Ground-state energy of soft matter in 5 dimensions with the double-Gaussian potential exp(−2r²) − 0.5 exp(−8r²)

Identical classical particles lie in 5 dimensions at mean density 1, with the pair energy v(r) = exp(−2r²) − 0.5 exp(−8r²). They may coincide. Bound e₀, the infimum of the energy per particle e over all periodic configurations, with any cell and any number of particles in it.

Bounds are rounded outwards (lower ones down, upper ones up). Unless stated otherwise, gaps come from the printed bounds.

Poisson summation gives, for any smooth and rapidly falling radial h,
e = [ĥ(0) − h(0)]/2 + ½ Σ n (v − h)(r) + ½ Σ m ĥ(k),
where n is the mean number of partners at distance r, m ≥ 0 is the Bragg intensity at |k| > 0 (1 for each reciprocal vector of a lattice), and transforms use exp(−2πik·x). The first term is Cohn and Kumar's bound if h ≤ v and ĥ ≥ 0. Numerically v̂(0) = 3.0441, and v̂ dips to −0.0057 at k = 1.23, so h = v isn't allowed. The D₅* crystal has its first Bragg shell at 1.231, and putting that at the dip would take (1.231/1.23)⁵ = 1.0 particles per site.

The best trial crystal from a wider scan, and four of its rivals, with each pair on a site costing v(0) = 0.5. Both v and e use the unrounded r, and e covers all shells, with the tail bounded.
crystal | per site | first three r (n) on other sites | v(r) | e, at most
D₅* | 2 | 1.32 (20), 1.475 (64), 1.866 (80) | 0.0307, 0.0129, 0.000945 | 1.0115
D₅ | 2 | 1.414 (80), 2 (180), 2.449 (480) | 0.0183, 0.000335, 6.14×10⁻⁶ | 1.0144
A₅⁺² | 2 | 1.351 (40), 1.56 (60), 2.064 (120) | 0.0260, 0.00770, 0.000200 | 1.0184
D₅* | 3 | 1.431 (30), 1.6 (96), 2.024 (120) | 0.0166, 0.00598, 0.000277 | 1.0545
D₅ | 3 | 1.534 (120), 2.169 (270), 2.656 (720) | 0.00906, 8.20×10⁻⁵, 7.43×10⁻⁷ | 1.0548

A certificate of degree 3. With x = 0.8πr² and y = πk²/0.8, the transform takes x, x², x³ times e⁻ˣ to 2.5 − y, 8.75 − 7y + y², 39.375 − 47.25y + 13.5y² − y³ times 0.8^(−5/2) e⁻ʸ. So
h = (0.499 + 0.124x + 0.0849x² − 0.00416x³) e⁻ˣ has
ĥ = 0.8^(−5/2) (1.388075 − 0.52174y + 0.02874y² + 0.00416y³) e⁻ʸ.
Interval arithmetic proves h ≤ v and ĥ ≥ 0. It's nearly tight at r = 0 (v = 0.5000, h = 0.4990), r = 1.56 (v = 0.007695, h = 0.007683) and k = 1.09 (ĥ = 3.2×10⁻⁵). With ĥ(0) = 2.4249 it gives e₀ ≥ 0.962.

Higher degrees, verified in the same way, with the best of five widths. Gaps are relative to the correlation energy, 0.5106, by which the upper bound undercuts the 1.5221 of uncorrelated particles. The shells (uncertified) are the first with a weight over 0.001 in the relaxed optimum, the cheapest n, m ≥ 0 that obey Poisson's formula to that degree. No configuration need have them.
degree | x/πr² | r (n) | k (m) | lower bound | gap | seconds (for that width)
3 | 0.8 | 0 (1.43), 1.564 (162) | 1.09 (63) | 0.9657 | 9.0% | 0.09
7 | 0.8 | 0 (1.19), 1.481 (110), 2.322 (664) | 1.083 (50.3), 1.69 (283) | 0.9881 | 4.6% | 0.1
15 | 0.8 | 0 (1.15), 1.47 (104), 2.236 (438) | 1.083 (48.7), 1.647 (204) | 0.9911 | 4.0% | 0.2
27 | 0.8 | 0 (1.14), 1.469 (104), 2.23 (424) | 1.083 (48.6), 1.644 (198) | 0.9913 | 4.0% | 0.3
41 | 1.5 | 0 (1.14), 1.469 (104), 2.23 (423) | 1.083 (48.6), 1.644 (198) | 0.9913 | 4.0% | 0.7
So 0.9913 ≤ e₀ ≤ 1.0115.

The gap, from unrounded values, shell by shell in the best trial state:
shell | n or m | share of gap
r = 0 | 1 | under 0.1%
r = 1.32 | 20 | 47.5%
r = 1.475 | 64 | 0.1%
k = 1.072 | 40 | 1.4%
k = 1.516 | 90 | 13.6%
k = 1.856 | 240 | 2.6%
Farther shells supply 34.8%.

The last h also proves e₀ ≥ 1.2413ρ − 0.25 at every density ρ. If no two particles are closer than r₀, h ≤ v is only needed beyond it, and degree 41 gives e ≥ 0.9952 for r₀ = 0.05, e ≥ 1.0058 for r₀ = 0.1 and e ≥ 1.0369 for r₀ = 0.2. So no configuration that keeps all particles 0.2 apart can reach e₀.